Pairing of 22 active neutrons in the orbits above ¹³²Sn: quasi-spin bounds

Above a frozen core, the model keeps five levels (f7/2, p3/2, p1/2, h9/2, f5/2) at ε = 0, 0.9, 1.4, 1.6, 2 MeV, with room for Ω = 4, 2, 1, 5, 3 time-reversed pairs. All 22 neutrons are paired (seniority 0). With p_j pairs in level j, and S₊ = Σ S_j₊ creating a pair in any state,
H = 1.8 p₂ + 2.8 p₃ + 3.2 p₄ + 4 p₅ − G S₊S₋, G = 0.4 MeV.
Bound the lowest energy E in this sector.

Bounds are rounded outwards (lower ones down, upper ones up), and the terms that go into them to the safe side. Gaps come from the printed numbers, unless stated otherwise.

The levels are quasi-spins 2, 1, 1/2, 5/2, 3/2, with S_j₊S_j₋ = p_j(Ω_j − p_j + 1). The Fermi sea p = (4, 2, 1, 4, 0) gives E ≤ 19.2 − 0.4·(4·1 + 2·1 + 1·1 + 4·2) = 13.2. The total quasi-spin is ≤ 15/2, so its Casimir gives S₊S₋ ≤ 11·5 = 55 and E ≥ 19.2 − 0.4·55 = −2.8. The state φ that attains 55 fills each level to 11/15, and has energy (11/15)·34.4 − 22 ≤ 3.23.

Cauchy–Schwarz. Here the hole ordering S₊S₋ = S₋S₊ + 7 does better. With weights w = 0.22, 0.15, 0.09, 0.31, 0.23 of sum 1, S₋S₊ ≤ Σ S_j₋S_j₊/w_j, so H ≥ Σ f_j(p_j) − 2.8 with convex f_j:
f₁ = −(0.4/0.22)(p + 1)(4 − p), increments −3.64, 0, 3.64, 7.27
f₂ = 1.8 p − (0.4/0.15)(p + 1)(2 − p), increments 1.80, 7.13
f₃ = 2.8 p − (0.4/0.09)(p + 1)(1 − p), increments 7.24
f₄ = 3.2 p − (0.4/0.31)(p + 1)(5 − p), increments −0.67, 1.91, 4.49, 7.07, 9.65
f₅ = 4 p − (0.4/0.23)(p + 1)(3 − p), increments 2.26, 5.74, 9.22
The 11 smallest increments end at 7.13 (next: 7.24) and give p = (3, 2, 0, 4, 2), so E ≥ −7.273 + 3.6 − 4.445 + 6.348 + 2.782 − 2.8 ≥ −1.79.

Pair vibrations (RPA). Close the lowest four levels, with twelve pairs and energy 22.4. Let b = S_j₋/√Ω_j above and S_j₊/√Ω_j below. Then b†b is at most the number of excitations and [b, b†] ≤ 1, so Bogoliubov's sum of squares for true bosons, if stable, still bounds H from below. Give the bosons the coupling 0.042, and bound the other 0.358 of G by the Casimir. The modes solve
4/z + 2/(z − 1.8) + 1/(z − 2.8) + 5/(z − 3.2) + 3/(4 − z) = 1/0.042.
At z = 3.581 the left side is at most 1.118 + 1.123 + 1.281 + 13.124 + 7.160 < 1/0.042, so this chemical potential is stable, and the roots below that are ≤ 0.153, 1.88, 2.832 and 3.581. Their shifts from the closed levels give the zero-point energy, and the missing pair counts at the chemical potential, so E ≥ 22.4 − 3.581 − (0.153 − 0) − (1.88 − 1.8) − (2.832 − 2.8) − (3.581 − 3.2) − 0.358·55 ≥ −1.52.

Two-level pieces. Write H as a sum of four pieces, each with one step of the spectrum and a share of G, so that E is at least the sum of their minima. With q pairs above level k, a piece is tridiagonal in q, for two quasi-spins that Perron–Frobenius makes maximal.
k | piece | quasi-spins | q | lowest ≥
1 | 1.8 q − 0.152 S₊S₋ | 2, 11/2 | 7 to 11 | 5.470
2 | 1 q − 0.108 S₊S₋ | 3, 9/2 | 5 to 9 | 0.236
3 | 0.4 q − 0.048 S₊S₋ | 7/2, 4 | 4 to 8 | −0.460
4 | 0.8 q − 0.092 S₊S₋ | 6, 3/2 | 0 to 3 | −3.574
Piece 1 has diagonal (6.672, 8.624, 11.184, 14.352, 18.128) and off-diagonal −0.152·(√128, √162, √120, √44). Shifted by −5.470, its pivots are 1.20, 0.694, 0.318, 0.172, 6.7 > 0.
Piece 2 has diagonal (1.652, 2.328, 3.436, 4.976, 6.948) and off-diagonal −0.108·(12, √210, √192, √108). Shifted by −0.236, its pivots are 1.42, 0.906, 0.496, 0.224, 1.1 > 0.
Piece 4 has diagonal (−2.024, −2.236, −2.08, −1.556) and off-diagonal −0.092·(√66, √120, √108). Shifted by 3.574, its pivots are 1.55, 0.978, 0.455, 0.0092 > 0.
Summing all four, E ≥ 1.672.

Barta. No off-diagonal element of H is positive, so E is at least the least local energy Hψ/ψ of any ψ > 0. With the amplitude Π x_j^p_j on each placement of the 11 pairs, Hψ/ψ = Σ 2ε_j p_j − G[11 + (Σ p_j/x_j)(Σ (Ω_j − p_j) x_j)]. For x = 1, 0.795, 0.676, 0.629, 0.537, the five lowest of the 49 fillings p and the highest are
(4, 2, 1, 1, 3): 21.6 − 0.4·(11 + 15.1715·2.516) ≥ 1.931
(4, 2, 0, 2, 3): 22 − 0.4·(11 + 15.282·2.563) ≥ 1.932
(4, 0, 0, 4, 3): 24.8 − 0.4·(11 + 15.9459·2.895) ≥ 1.934
(4, 2, 1, 4, 0): 19.2 − 0.4·(11 + 14.3544·2.24) ≥ 1.938
(0, 2, 1, 5, 3): 34.4 − 0.4·(11 + 17.5308·4) ≥ 1.950
(2, 2, 1, 5, 1): 26.4 − 0.4·(11 + 15.8064·3.074) ≥ 2.564
So E ≥ 1.931.

The projected BCS state (S₁₊ + 0.77 S₂₊ + 0.65 S₃₊ + 0.61 S₄₊ + 0.52 S₅₊)¹¹|0⟩/11! has a squared norm of about 0.719, the t¹¹ coefficient of (1 + t)⁴ (1 + 0.5929 t)² (1 + 0.4225 t) (1 + 0.3721 t)⁵ (1 + 0.2704 t)³. It has ⟨p⟩ ≈ 3.45, 1.57, 0.716, 3.44, 1.83 and, from unrounded values, Σ 2ε_j⟨p_j⟩ ≤ 23.1342 and ⟨S₊S₋⟩ ≥ 52.51939, so E ≤ 23.1342 − 0.4·52.51939 ≤ 2.1265. Barta's least and greatest local energies Hψ/ψ for a converged ψ > 0 (49 components, 20 ms) give 2.1256 ≤ E ≤ 2.1257, with ⟨p⟩ ≈ 3.45, 1.57, 0.718, 3.43, 1.84. That upper bound is a gain of 11.0743 MeV on the sea, of which this projected state misses 0.0072%.

The column G = 0.4 gives the gap from each lower bound above to 2.1257, as a share of that gain. The other two use their own gains, and retuned, unrounded bounds.
method | G = 0.1 | G = 0.4 | G = 1.6 | time
Casimir | 273% | 44% | 9.8% | <1 ms
Cauchy–Schwarz | 54% | 35% | 31% | 50 ms
bosons | 149% | 33% | 7.6% | 0.1 s
two-level pieces | 66% | 4.1% | 0.21% | 70 ms
Barta | 22% | 1.8% | 0.12% | 30 ms